Weighted clusters for the spin-1/2 Heisenberg model on a four-coordinated hexagonal net, J = (1, 1)

Spins 1/2 sit on an infinite four-coordinated hexagonal net. Its 3D cell has six sites (A1 to A6), and A6(0,0,−3) is A6 shifted by (0,0,−3) cells. Each cell's twelve bonds form two symmetry classes:
class 1, J₁ = 1: A1–A2, A1–A6, A2–A6(0,0,−3), A3–A4, A3–A5, A4–A5(0,0,−3) (making chains)
class 2, J₂ = 1: A1–A3, A1–A4(1,0,1), A2–A4(0,−1,0), A2–A5(0,0,−2), A3–A6(0,1,−1), A5–A6(−1,0,0) (making hexagons)
H = Σ J Sᵢ·Sⱼ counts each bond once, with ħ = 1. Bound the ground-state energy per site, e.

Bounds are rounded outwards (lower ones down, upper ones up), and a tiny safety margin can shift even round values. Unless stated otherwise, gaps and percentages come from the printed numbers.

Let c₁, c₂ be the means of ⟨S·S⟩ over each class. Then e = c₁ + c₂. Adding angular momenta shows 2c₁ + 2c₂ ≥ −3/2 on a four-arm star (A1, A2, A3, A6, A4(1,0,1)). Multiplying by 0.5 gives e ≥ −0.7500.

Any state bounds e from above. These repeat a unit along the given cell vectors, perhaps with commuting or disjoint gates on top, so that interval arithmetic can evaluate them on the infinite lattice.
optimized unit | repeated by | e ≤
twelve unentangled spins | (1,0,0) (0,1,0) (0,0,2) | −0.5 + 10⁻⁶
twelve spins with 24 commuting gates exp(−iθSᶻSᶻ), one a bond, in local axes | (1,0,0) (0,1,0) (0,0,2) | −0.6394
one 14-site and one 10-site cluster | (1,0,0) (0,1,0) (0,0,4) | −0.5796
one 12-site cluster joined by three 4-site gates | (1,0,0) (0,1,0) (0,0,2) | −0.6325

For Anderson's cluster bound, spread one cell's total couplings, 6 for c₁ and 6 for c₂, over the matching terms in a cluster, to make an operator W. Averaged over its symmetry copies, ⟨W⟩ = 6e in the ground state, so e ≥ λ/6 for its lowest eigenvalue λ. The weights can be tuned, and other terms added with weights that cancel over equivalent places, since neither changes that average. These are six of 47 clusters tried with tuned weights, each the best trade-off of bound and simplicity in its size range, except V, picked as a weaker contrast:
I, A1 with its four neighbours: A1, A2, A6, A3, A4(1,0,1)
II, A1 with its four neighbours and three further sites: A1, A3, A4(1,0,1), A6(0,1,−1), A2(1,1,1), A5(1,1,−1), A2, A6
III, A1 with its four neighbours and six further sites: A1, A2, A6, A3, A4(1,0,1), A5, A5(1,0,−2), A5(1,0,0), A5(0,0,−2), A2(0,0,3), A6(0,0,−3)
IV, A1 with its four neighbours and eight further sites: A1, A2, A6, A3, A4(1,0,1), A5, A5(1,0,−2), A5(1,0,0), A5(0,0,−2), A2(0,0,3), A6(0,0,−3), A4(0,−1,0), A3(0,−1,1)
V, a decagon with two of its 20 neighbours and one further site: A1, A2, A4(0,−1,0), A1(−1,−1,−1), A6(−1,−1,−1), A5(0,−1,−1), A2(0,−1,1), A1(0,−1,1), A3(0,−1,1), A6, A3(−1,−2,0), A4(0,−2,1), A1(−1,−2,0)
VI, A1 with its four neighbours and nine further sites: A1, A3, A4(1,0,1), A6(0,1,−1), A2(1,1,1), A5(1,1,−1), A2, A6, A5, A5(1,0,−2), A5(1,0,0), A5(0,0,−2), A2(0,0,3), A6(0,0,−3)

The table has certified lower bounds on e, with the number of free weights in brackets. The gap is from a row's best bound to the best trial state's energy, relative to that energy's magnitude, 0.6394.
cluster | sites | bonds by class | equal weights | tuned weights | added pair terms | added four-site terms | gap | seconds
I | 5 | 2+2 | −0.7501 | none free | none free | none free | 17% | <0.1
II | 8 | 2+6 | −0.8552 | −0.7495 (2) | −0.7365 (6) | −0.7363 (23) | 15% | 0.3
III | 11 | 6+4 | −0.8545 | −0.7409 (3) | −0.7272 (8) | −0.7266 (26) | 14% | 1
IV | 13 | 6+6 | −0.7940 | −0.7200 (4) | −0.7087 (14) | not run | 11% | 2
V | 13 | 4+10 | −0.8840 | −0.8500 (5) | −0.8214 (15) | not run | 28% | 2
VI | 14 | 6+8 | −0.8182 | −0.7282 (5) | −0.7135 (18) | not run | 12% | 4
On IV, tuned weights close 48% of the gap from −0.7940 and added pair terms 7.3%. The 11 sites of III beat the 13 of V by 0.0948.

Number the sites of IV from 1 to 13. Each row's terms share its weight evenly.
for | terms | equal weight | mean in a ground state of that W | tuned weight
c₁ | 1–2, 1–3 | 2 | −0.261 | 4.2
c₁ | 2–11, 3–10 | 2 | −0.396 | 1.4
c₁ | 4–6, 5–7 | 2 | −0.640 | 0.4
c₂ | 1–4, 1–5 | 2 | −0.294 | 3
c₂ | 2–9, 3–8 | 2 | −0.396 | 1.5
c₂ | 2–12, 3–13 | 2 | −0.396 | 1.5
Equal weights let c₁ be −0.640 on 4–6 but −0.261 on the equivalent 1–2. Tuning gives these two terms the weights 0.20 and 2.1, and both means become −0.346 in a mixture of the tuned W's lowest states. For total Sᶻ = 1/2, 3/2, 5/2, 7/2, 9/2, W's lowest levels are −4.3202, −4.3202, −4.3202, −3.9229, −3.1578, and no other sector goes below the least of them. With these rounded weights, interval Cholesky factorization proves W ≥ −4.3202, so e ≥ −0.7201. The table's −0.7200 comes from a separate certificate, with the weights tuned to seven decimals.

That optimum still tells apart operators that the lattice makes equivalent. Added terms equalize the sets (a) and (b) in turn, each the best of up to four tried, using five of the ten further free weights.
set | added terms | mean just before its turn | weight
(a) | S·S on 1–6, 1–7 | 0.178 | −1.4
(a) | S·S on 1–8, 1–9 | 0.202 | −0.2
(a) | S·S on 2–4, 3–5 | 0.219 | 1
(a) | S·S on 10–13, 11–12 | 0.250 | 0.6
(b) | S·S on 1–12, 1–13 | 0.202 | −0.8
(b) | S·S on 2–5, 3–4 | 0.223 | 0.4
(b) | S·S on 8–10, 9–11 | 0.238 | 0.4
The six earlier weights are now 4.6, 1.4, 0, 3.4, 1.3, 1.3. With this rounding, W ≥ −4.2539, so e ≥ −0.7090, a gain of 0.0111. With unrounded weights, the two steps bring 83% and 17% of the gain. The table's −0.7087 comes from a separate certificate, with all 14 free weights tuned to seven decimals.

The best lower bound is the table's entry for IV with added pair terms, whose certificate isn't printed. So −0.7087 ≤ e ≤ −0.6394, which is 0.1394 to 0.2087 below the unentangled state's −0.5. Quantum Monte Carlo on 1152 sites at temperature 1/40 gives an uncertified −0.6537 ± 0.0001, 79% of the way from the lower bound to the upper.
uncertified mean | optimum of cluster IV | best trial state | difference × coefficient in e
c₁ | −0.3353 | −0.3197 | 0.0156
c₂ | −0.3734 | −0.3197 | 0.0537
The last column adds up to 0.0693, which is cluster IV's gap.

Retuning cluster IV, without added terms, at other values of J₂ gives these bounds, beside its uncertified means:
J₂ | e ≥ | c₁ | c₂
0.25 | −0.5010 | −0.45 | −0.19
0.5 | −0.5579 | −0.43 | −0.27
0.75 | −0.6322 | −0.39 | −0.33
1.25 | −0.8178 | −0.31 | −0.41
1.5 | −0.9226 | −0.28 | −0.43
2 | −1.1452 | −0.23 | −0.46
Used as a trial state at another J₂, the original ground state has energy e + (c₂)(J₂ − 1), which can't be below that row's bound. Since e ≤ −0.6394, J₂ = 2 gives c₂ ≥ (−1.1452 + 0.6394)/1 ≥ −0.506 and J₂ = 0.25 gives c₂ ≤ (−0.5010 + 0.6394)/(−0.75) ≤ −0.184.